A lower bound worked in full for HOS⁺, (4e, 3o)

The model geometry is Cs, with these bond lengths in Å: S–O 1.54; O–H 0.99. Angle: H–O–S 116°. H is the Coulomb Hamiltonian of 4 electrons in the 3 natural orbitals of a ¹A′ CASSCF/cc-pVDZ solution, with 10 inner orbitals (9 a′, 1 a″) kept full.

Orbitals (Cs labels; main atomic weights):
1 (a′): on S; S 3s 77%, O 2s 9%
2 (a″): π(S–O); O 2p 73%, S 3p 26%
3 (a″): π*(S–O); S 3p 67%, O 2p 26%

With E_pq = Σ_σ a†_pσ a_qσ, and leaving out the constant energy of the nuclei and inner orbitals, H = Σ h_pq E_pq + ½ Σ (pq|rs)(E_pq E_rs − δ_qr E_ps). The integrals below, rounded to whole millihartrees (mEh), define this finite model, whose lower bounds say nothing about the continuum. Those not related to them by permutation symmetry are zero.
h₁₁ = −2371, h₂₂ = −2186, h₃₃ = −1849, h₂₃ = 110
(11|11) = 502, (22|22) = 583, (33|33) = 511, (11|22) = 371, (11|33) = 433, (22|33) = 509
(12|12) = 29, (13|13) = 71, (23|23) = 171
(11|23) = 43, (12|13) = 24, (22|23) = −151, (23|33) = −64

Enclose its lowest singlet energy E by a trial state and a certificate short enough to check.

Energy bounds are rounded outwards (lower ones down, upper ones up), and floors on eigenvalues are rounded down. Gaps come from the printed energies.

The determinant Φ with occupations |220⟩ has E₀ = 2h₁₁ + 2h₂₂ + (11|11) + (22|22) + 4(11|22) − 2(12|12) = −6603. These orthogonal functions have its spin:
E₃₂²Φ/2, with coupling to Φ (23|23) = 171, lies −2h₂₂ + 2h₃₃ − (22|22) + (33|33) − 4(11|22) + 4(11|33) + 2(12|12) − 2(13|13) = 766 above it
E₃₁²Φ/2, with coupling to Φ (13|13) = 71, lies −2h₁₁ + 2h₃₃ − (11|11) + (33|33) − 4(11|22) + 4(22|33) + 2(12|12) − 2(23|23) = 1321 above it
On Φ and these, H − E₀ has the lower triangle [0; 171, 766; 71, 29, 1321]. The coefficients 1, −0.21, −0.05 give E ≤ −6603 − 41.2279/1.0466 ≤ −6642.39. Full CI, which is numerically exact, gives E ≤ −6642.400, so the correlation energy E₀ − E is 39.400 mEh.

On 4 electrons, H is a sum over pairs of K = (h + h′)/3 + v, where h and h′ act on the pair's two electrons and v is their repulsion. A singlet has on average 3 singlet and 3 triplet pairs. Each costs at least K's lowest eigenvalue for its spin (the D condition). The normalized pair 11 has 2×(−2371)/3 + 502 = −1078.7, and 12 has (−2371 − 2186)/3 + 371 ± 29. Here are K's blocks, as rounded lower triangles, each with a floor on its eigenvalues that was proved by exact elimination.
Singlet 11, 22, 23, 33: [−1078.7; 29.0, −874.3; 33.9, −161.7, −665.0; 71.0, 171.0, −38.7, −721.7] ≥ −1097.3
Singlet 12, 13: [−1119.0; 103.7, −902.7] ≥ −1160.7
Triplet 12, 13: [−1177.0; 55.7, −1044.7] ≥ −1197.4
Triplet 23: −1007.0
So E ≥ −3×1160.7 − 3×1197.4 = −7074.3, a gap of 1096% of the correlation energy.

Holes give the Q condition. The full shell has the Fock elements F₁₁ = −2371 + 502 + 2×371 − 29 + 2×433 − 71 = −361, F₂₂ = −2186 + 583 + 2×371 − 29 + 2×509 − 171 = −43, F₃₃ = −1849 + 511 + 2×433 − 71 + 2×509 − 171 = 304 and F₂₃ = −43, and the energy tr(h + F) = −6506. Its 2 holes have −F for h and the same repulsion, and form one singlet pair.
Singlet 11, 22, 23, 33: [1224.00; 29.00, 669.00; 33.94, −152.74, 419.00; 71.00, 171.00, −29.70, −97.00] ≥ −136.41
Singlet 12, 13: [804.00; 110.00, 561.00] ≥ 518.60
So E ≥ −6506 − 136.41 = −6642.41, which is exact but for rounding, since any state of one pair is allowed.